The lowest ⁴S level of Fe²³⁺, by projecting the repulsion

Fe²³⁺ has three electrons around a clamped point nucleus of charge Z = 26. In the continuum, H = Σᵢ(pᵢ²/2 − 26/rᵢ) + Σᵢ<ⱼ 1/rᵢⱼ hartree. The sector ⁴S has spin 3/2, L = 0 and even parity, with multiplets at E₁ ≤ E₂ ≤ …. Enclose E₁.

Bounds and ranges are rounded outwards (lower ends down, upper ends up), with the blocks' levels rounded down. The shares kept and each step's gap come from the printed numbers.

Without repulsion the orbitals lie at −338/n², and ⁴S begins with 1s2s3s and 1s2p3p at −460.0556. So E₁ ≥ −460.0556. As Z → ∞ the lowest level becomes 93.8% 1s2s3s and 6.2% 1s2p3p. The hydrogenic Slater integrals of 1s2s3s, in units of Z, are F⁰ = 17/81, G⁰ = 16/729 for 1s2s; F⁰ = 815/8192, G⁰ = 189/32768 for 1s3s; F⁰ = 32857/390625, G⁰ = 73008/9765625 for 2s3s.

For a projector P on pair functions, Cauchy–Schwarz gives 1/r₁₂ ≥ P(P r₁₂ P)⁻¹P (Bazley). With a single function this replaces ⟨1/r₁₂⟩ by 1/⟨r₁₂⟩. At Z = 26 the three pairs of 1s2s3s ⁴S are:
pair | number | ⟨1/r₁₂⟩ | ⟨r₁₂⟩ | share kept
1s2s ³S | 1 | F⁰ − G⁰ = 4.886 | 0.2408 | 85%
1s3s ³S | 1 | F⁰ − G⁰ = 2.437 | 0.5235 | 78%
2s3s ³S | 1 | F⁰ − G⁰ = 1.993 | 0.5746 | 87%
Summed over pairs, that keeps 7.80 of a repulsion of 9.32. With 1s2p3p mixed in, the first-order repulsion is 0.35393Z = 9.20.

Let P cover all pairs from 1s–3s, 2p–3p, so that an electron outside this set feels no repulsion. Lower all omitted orbitals of each l to the first of them, written for instance ≥4s (Fox). This comparison Hamiltonian splits into blocks. The inner block, with all three in the set, has four states, starting at −452.0464. The others have infinitely degenerate levels. Here are the lowest few, one for each symmetry of the core, which is named by its largest component:
1s2s ³S + ≥4s: −418.1896 − 338/16 ≥ −439.3146
1s2p ³P° + ≥4p: −417.4321 − 338/16 ≥ −438.5571
1s + ≥3d, ≥3d: −338.0000 − 338/9 − 338/9 ≥ −413.1112
No such block undercuts −452.0464, so E₁ ≥ −452.0464.

Next we add hydrogenic shells or compact orbitals r^(l+j) exp(−20.8r), j = 0, 1, …, whose one-electron levels are also replaced by lower bounds. Compact (1,1) means one s and one p in all. At each step E₁ lies above the lesser of the two block columns, and below full CI in the same orbitals, all verified in interval arithmetic. Gaps are relative to 9.0608, the best CI energy's rise above −460.0556, and times leave out the integrals and the other moves.
step | added | states | inner block's lowest level | lowest other block | CI | gap | seconds | other moves tried, and their gaps
1 | 1s–3s, 2p–3p | 4 | −452.0464 | ³S + ≥4s at −439.3146 | −450.8534 | 13% | 0.03 | –
2 | compact (1,1) | 16 | −451.3378 | ³S + ≥4s at −438.8891 | −450.8791 | 5.1% | <0.01 | 4s, 4p: 10%
3 | compact (2,2,1) | 46 | −451.1266 | ³S + ≥4s at −438.8219 | −450.9279 | 2.2% | 0.01 | 4s, 4p: 3.1%
4 | compact (3,3,2,1) | 116 | −451.0555 | ³S + ≥4s at −438.8055 | −450.9597 | 1.1% | 0.02 | 4s, 4p: 1.1%; 3d: 2.2%
5 | compact (5,4,3,2) | 293 | −451.0178 | ³S + ≥4s at −438.7982 | −450.9877 | 0.33% | 0.06 | 4s, 4p: 0.54%; 3d: 1.0%
6 | compact (7,6,5,4,3) | 1090 | −451.0038 | ³S + ≥4s at −438.7921 | −450.9939 | 0.11% | 0.08 | 4s, 4p: 0.23%; 3d: 0.31%
7 | 4s, 4p | 1342 | −451.0034 | ³S + ≥5s at −431.1871 | −450.9948 | 0.095% | 0.1 | 3d: 0.10%
8 | 3d | 1503 | −451.0031 | ³S + ≥5s at −431.1869 | −450.9948 | 0.092% | 0.1 | 5s, 5p: 0.094%
Thus −451.0031 ≤ E₁ ≤ −450.9948, from step 8.

These diagnostics are uncertified, and use unrounded values. The last CI state's repulsion of 8.92 comes mainly from the pair symmetries below. The fourth column is the share that the projection misses in each step's own CI state. The last is how far the lowest inner level, whichever state that then is, falls if this symmetry's repulsion is dropped.
symmetry | pairs | repulsion | missed at steps 1–8 | fall
³S | 2.88 | 8.41 | 13%, 2.8%, 0.90%, 0.45%, 0.21%, 0.089%, 0.088%, 0.085% | 9.05
³P° | 0.12 | 0.509 | 16%, 3.4%, 1.3%, 0.65%, 0.39%, 0.17%, 0.17%, 0.17% | 6.78
In all 0.0080 is missed, 89% of it in ³S pairs, against a last gap of 0.0083. Traces aside, the CI state (in brackets, the inner block's) has 2.877 (2.877) s and 0.123 (0.123) p electrons, and in unscreened orbitals it includes 93.3% (93.3%) 1s2s3s, 6.1% (6.1%) 1s2p3p and 0.39% (0.39%) 1s2s4s.

The ⁴S continuum starts at the lowest ³S level of Fe²⁴⁺, which a separate calculation puts in [−417.6616, −417.6614]. So E₁ is bound by 33.3332 to 33.3417 hartree (907.04 to 907.28 eV). With the inner block's next level in place of its lowest, the lower bound on E₂ first clears −450.9948 at step 1, with −450.7397, and reaches −449.2773 at step 8, which proves E₂ − E₁ ≥ 1.7175.

Beyond first order, Δ = E₁ + (49/72)Z² − 0.35393Z lies in [−0.1498, −0.1414]. Projection and CI at other charges give:
Si¹¹⁺, Z = 14 (1s–4s, 2p–4p, 3d + 25 compact): E₁ in [−128.5801, −128.5759], Δ in [−0.1463, −0.1420]
Ar¹⁵⁺, Z = 18 (1s–4s, 2p–4p, 3d + 25 compact): E₁ in [−214.2765, −214.2710], Δ in [−0.1473, −0.1417]